O(3) quantum rotors on the strained honeycomb lattice

Each site of the infinite strained honeycomb lattice (zigzag chains, joined by vertical bonds) has a unit vector n with 3 components, whose squared angular momentum L² has levels l(l + 1). A site has 2 zigzag bonds and 1 vertical bond.
H = ½ Σ L_i² − 10 Σ_zigzag n_i·n_j − (5/2) Σ_vertical n_i·n_j.
Bound the ground-state energy per site, e.

Bounds are rounded outwards (lower ones down, upper ones up). Gaps come from the printed bounds.

Write the coupling as −(45/4)n·γn, where the matrix γ has 4/9 on zigzag bonds and 1/9 on vertical bonds. Then −1 ≤ γ ≤ 1, and dropping L² gives e ≥ −45/4. Next give each bond the share |γ_ij| of its ends' kinetic energy. Its ground state is rotation invariant, and there it is |γ_ij| times the pendulum L² − (45/2) cos θ, with cos θ = n_i·n_j, which is tridiagonal on the zonal harmonics C_l, since cos θ C_l = ((l + 1)C_(l+1) + l C_(l−1))/(2l + 1). Its off-diagonal entries are negative, so putting any positive numbers in place of the C_l bounds it by the least ratio of a row's value to its C_l. Successive ratios C_l/C_(l−1) = 0.725, 0.531, 0.396, 0.308, 0.301, 1, 1, … give at least −16.32. The shares add up to ½ per site, so e ≥ −8.160.

Completing a square gives L_i² ≥ div F_i − F_i² for any tangent field F_i. For a matrix B = b(γ), let F_i be the part of (Bn)_i tangent to the sphere, and s = n_i·(Bn)_i. Then L_i² ≥ 2(B_ii − s) + s² − (Bn)_i², and s² − 2s ≥ −1. What is left of H is a quadratic form in unit vectors, which its extreme eigenvalue bounds, so
e ≥ tr b − 1/2 − ½ max(b² + (45/2)γ),
with the trace taken per site and the maximum over −1 ≤ γ ≤ 1. Closed walks, with steps u = 4/9 and v = 1/9, give tr γ² = 2u² + v² = 11/27, tr γ⁴ = 6u⁴ + 8u²v² + v⁴ = 185/729 and tr γ⁶ = 20u⁶ + 54u⁴v² + 18u²v⁴ + v⁶ ≈ 0.181, while tr γ = tr γ³ = tr γ⁵ = 0.
b = 3.64 − 3.09γ has tr b = 3.64 and b² + (45/2)γ = 13.2496 + 0.0048γ + 9.5481γ² ≤ 22.803, so e ≥ −8.262.
b = 4.61 − 3.03γ − 1.25γ² has tr b ≈ 4.10074 and b² + (45/2)γ = 21.2521 − 5.4366γ − 2.3441γ² + 7.575γ³ + 1.5625γ⁴ ≤ 22.61, so e ≥ −7.705.
b = 4.75 − 2.37γ − 1.27γ² − 0.86γ³ has tr b ≈ 4.23259 and b² + (45/2)γ = 22.5625 − 0.015γ − 6.4481γ² − 2.1502γ³ + 5.6893γ⁴ + 2.1844γ⁵ + 0.7396γ⁶ ≤ 22.563, so e ≥ −7.549.
The spherical model's b = √(22.5 − (45/2)γ) has tr b ≥ 4.4100 by Gauss quadrature, so e ≥ −7.340, which is the spin-wave energy less 1/2.

From above, independent rotors with |ψ|² = exp(κ cos θ) have ⟨cos θ⟩ = m(κ) = coth κ − 1/κ and energy ¼κm − (45/4)m². At κ = 8.9, m = 0.8876 and e ≤ −6.888. If |ψ|² is the distribution of the directions of correlated Gaussian vectors, the bound is only −5.839.

The table collects the lower bounds, by the degree of b. Gaps to −6.888 are relative to the best trial state's zero-point energy, −6.888 + 45/4 = 4.362.
method | e ≥ | gap | seconds
single bonds | −8.160 | 29% | –
degree 1 | −8.262 | 31% | 0.005
degree 2 | −7.705 | 19% | 0.009
degree 3 | −7.549 | 15% | 0.009
degree 5 | −7.413 | 12% | 0.02
degree 8 | −7.363 | 11% | 0.08
square root | −7.340 | 10% | 0.1
So −7.340 ≤ e ≤ −6.888. Second-order perturbation theory gives −(100 + 1/2 × 25/4)/6 ≈ −17.188, below the proved floor. Spin waves give −45/4 + 4.410 ≈ −6.84, above a trial state.

With N components, the coupling scaled as N(N − 1), and the better lower bound's gap relative to the size of the upper bound:
N | factor | e ≥ (bonds) | e ≥ (square root) | e ≤ | state | gap
2 | 1/3 | −2.816 | −2.602 | −2.441 | product | 6.6%
5 | 10/3 | −26.52 | −23.40 | −21.95 | product | 6.6%
9 | 12 | −94.03 | −81.90 | −76.83 | product | 6.6%
16 | 40 | −310.73 | −268.94 | −259.12 | Gaussian | 3.8%
32 | 496/3 | −1279.00 | −1101.21 | −1081.17 | Gaussian | 1.9%